Coupled CH₃ tops in 2,3-butanedione

In 2,3-butanedione (SMILES CC(=O)C(C)=O), with the dihedral O–C–C–O near 180°, top 1 is a CH₃ on C and top 2 a CH₃ on C. Let φᵢ be top i's angle from the potential's minimum, right-handed about the bond that points out to it. With pᵢ = −i∂/∂φᵢ, yᵢ = 1 − cos 3φᵢ and sᵢ = sin 3φᵢ, the model on the torus is, in cm⁻¹,

H = 5.36p₁² + 5.36p₂² − 0.3p₁p₂ + 165y₁ + 165y₂ + 3y₁y₂ − s₁s₂.

The potential was fitted to MP2/def2-TZVP energies of relaxed structures (rms error 3 cm⁻¹), and the kinetic terms come from the moments of inertia; the rounded numbers define H. Each pᵢ is conserved modulo 3. Let E(σ₁,σ₂) be the lowest level with pᵢ ≡ σᵢ, and bound E(0,0), E(1,0), E(1,1) and E(1,−1) well enough to order them. All claims are about this model, not about experiment.

Bounds, including derived ones and the separated tops' levels, are rounded outwards (lower ones down, upper ones up), unless marked ≈. The percentage comes from the printed numbers.

First separate the tops, using −0.3p₁p₂ ≥ −0.15(p₁² + p₂²), 3y₁y₂ ≥ 0 and −s₁s₂ ≥ −0.5(s₁² + s₂²). Then H ≥ h₁ + h₂, with h₁ = 5.21p₁² + 165y₁ − 0.5s₁² and h₂ the same for top 2. Plane waves with a bounded tail give their two lowest levels from below: h₁ has 58.947 and 170.352 for σ = 0, and 58.969 and 169.666 for σ = ±1. The sum of the two tops' lowest levels bounds a sector's lowest level. The smaller sum with one top excited, β, bounds its next level.

sector | separable bound | β
(0,0) | 117.894 | 229.299
(1,0) | 117.916 | 228.613
(1,1) | 117.938 | 228.635
(1,−1) | 117.938 | 228.635

Against the upper bound E(0,0) ≤ 119.868738 found below, this is 1.97 too low (1.6% of E(0,0), in 300 ms), whereas the product state closest to the last Ritz vector below gives E(0,0) ≤ 119.8763, 0.0076 higher. Switching on one coupling at a time (uncertified), −0.3p₁p₂ moves the level by −0.011 and leaves a slack of 1.6; 3y₁y₂ moves the level by 0.11 and leaves a slack of 0.11; −s₁s₂ moves the level by −0.00034 and leaves a slack of 0.29.

In waves with pᵢ = σᵢ + 3kᵢ, the diagonal is the kinetic energy plus 333, and the elements for a step in (p₁, p₂) are −84 for ±(3, 0), −84 for ±(0, 3), 1 for ±(3, 3) and 0.5 for ±(3, −3). Keep |kᵢ| ≤ M. The Ritz vector's mean and variance, evaluated exactly, go into Temple's inequality with β. In the table it first beats the separable bound at M = 3, where it is 119.8824 − 11.699/(229.299 − 119.8824) ≈ 119.775 for E(0,0). Differences between sectors are taken before the levels' bounds are rounded.

M | E(0,0) | E(1,0) − E(0,0) | E(1,1) − E(1,−1) | time
1 | [78, 141] | [−64, 65] | [−71, 71] | 8 ms
2 | [116.5, 120.8] | [−4.9, 4.6] | [−7, 7] | 10 ms
3 | [119.77, 119.89] | [−0.13, 0.15] | [−0.22, 0.22] | 30 ms
4 | [119.86783, 119.86883] | [0.0232, 0.0261] | [−0.0027, 0.0027] | 40 ms
5 | [119.868733, 119.868738] | [0.024983, 0.024996] | [−1.9×10⁻⁵, 1.0×10⁻⁵] | 60 ms
6 | [119.868737, 119.868738] | [0.024991, 0.024992] | [−4.657×10⁻⁶, −4.586×10⁻⁶] | 80 ms
7 | [119.868737, 119.868738] | [0.024991, 0.024992] | [−4.6216×10⁻⁶, −4.6214×10⁻⁶] | 100 ms

The sign of E(1,0) − E(0,0) is fixed at M = 4 and the sign of E(1,1) − E(1,−1) is fixed at M = 6. The last row's bounds also put E(1,1) − E(1,0) in [0.024990, 0.024991], so the order in 2,3-butanedione is E(0,0) < E(1,0) < E(1,1) < E(1,−1). The splitting E(1,0) − E(0,0) is 749.21 to 749.25 MHz. For independent tops the splittings would add; here the mean of E(1,±1) departs from that by an amount in [6.98×10⁻⁷, 6.99×10⁻⁷]. Alone, and uncertified, −0.3p₁p₂ would make E(1,1) − E(1,−1) equal to −5.0×10⁻⁶, and −s₁s₂ to 1.1×10⁻¹².

Gaps and ratios use the printed bounds unless stated. Intermediate decimals and uncertified values are each rounded from full precision. The conclusions use the row M = 7.